Ground state of 3 logarithmic charges on the interval (−1, 3) beside 3 fixed charges

3 classical unit charges move on the interval (−1, 3), with the pair energy −ln|x − x′|. Each also has the energy U(x) = −ln|x + 1| − (1/2) ln|x| − ln|x − 3|, from a charge 1 fixed at −1, a charge 1/2 fixed at 0 and a charge 1 fixed at 3. Find the lowest energy E₀, and how many charges lie on each side of 0.

Bounds, including the cost of any other n, are rounded outwards (lower ones down, upper ones up). Gaps come from the printed bounds.

With the order fixed, and the number n of charges left of 0, every term is convex, so the energy lies above its tangent plane and a stationary point is that sector's minimum. Following Stieltjes, let y = Π(x − x_i). The force on x_i from the other mobile charges is y″/(2y′), and must equal U′ = −1/(x + 1) − (1/2)/x − 1/(x − 3). So (x³ − 2x² − 3x)y″ + (5x² − 6x − 3)y′ vanishes at all 3 zeros of y, and is a multiple of y. The leading power fixes the factor as 21x + λ, with λ still free.

Moving 21xy to the left leaves a tridiagonal eigenvalue problem for λ:
1 ↦ −21x
x ↦ −16x² − 6x − 3
x² ↦ −9x³ − 16x² − 12x
x³ ↦ −30x³ − 27x²
The leading minors of λ minus this matrix, by the three-term recursion, are
λ
λ² + 6λ − 63
λ³ + 22λ² − 159λ − 1008
λ⁴ + 52λ³ + 258λ² − 7236λ − 14931

The last has 4 real roots. Each gives a y with a different n, as isolating its zeros in interval arithmetic shows, so every sector is covered. Σx and E use the unrounded zeros.
λ | Σx | zeros | n | E, at least
−41.935 | −1.326 | −0.8, −0.43, −0.096 | 3 | 2.7219
−18.058 | 1.327 | −0.699, −0.198, 2.225 | 2 | −2.6433
−1.977 | 3.114 | −0.531, 1.235, 2.409 | 1 | −4.613489
9.971 | 4.441 | 0.443, 1.503, 2.495 | 0 | −4.2175
Each sector attains its E, so −4.613489 ≤ E₀ ≤ −4.613488, with n = 1. Any other n costs at least 0.39 more. For n = 1, y ≈ x³ − 3.114x² + 1.041x + 1.580.

Cluster bounds, for comparison. Averaging over all subsets of m charges, E is 6/(m(m − 1)) times the mean energy of a subset in the weaker field tU, with t = (m − 1)/2. The same equation gives a subset's minimum. The last column is the gap per pair, relative to the unit coupling.
m | t | best positions | minimum | factor | lower bound | gap
2 | 1/2 | −0.504, 2.214 | −1.76702 | 3 | −5.302 | 23%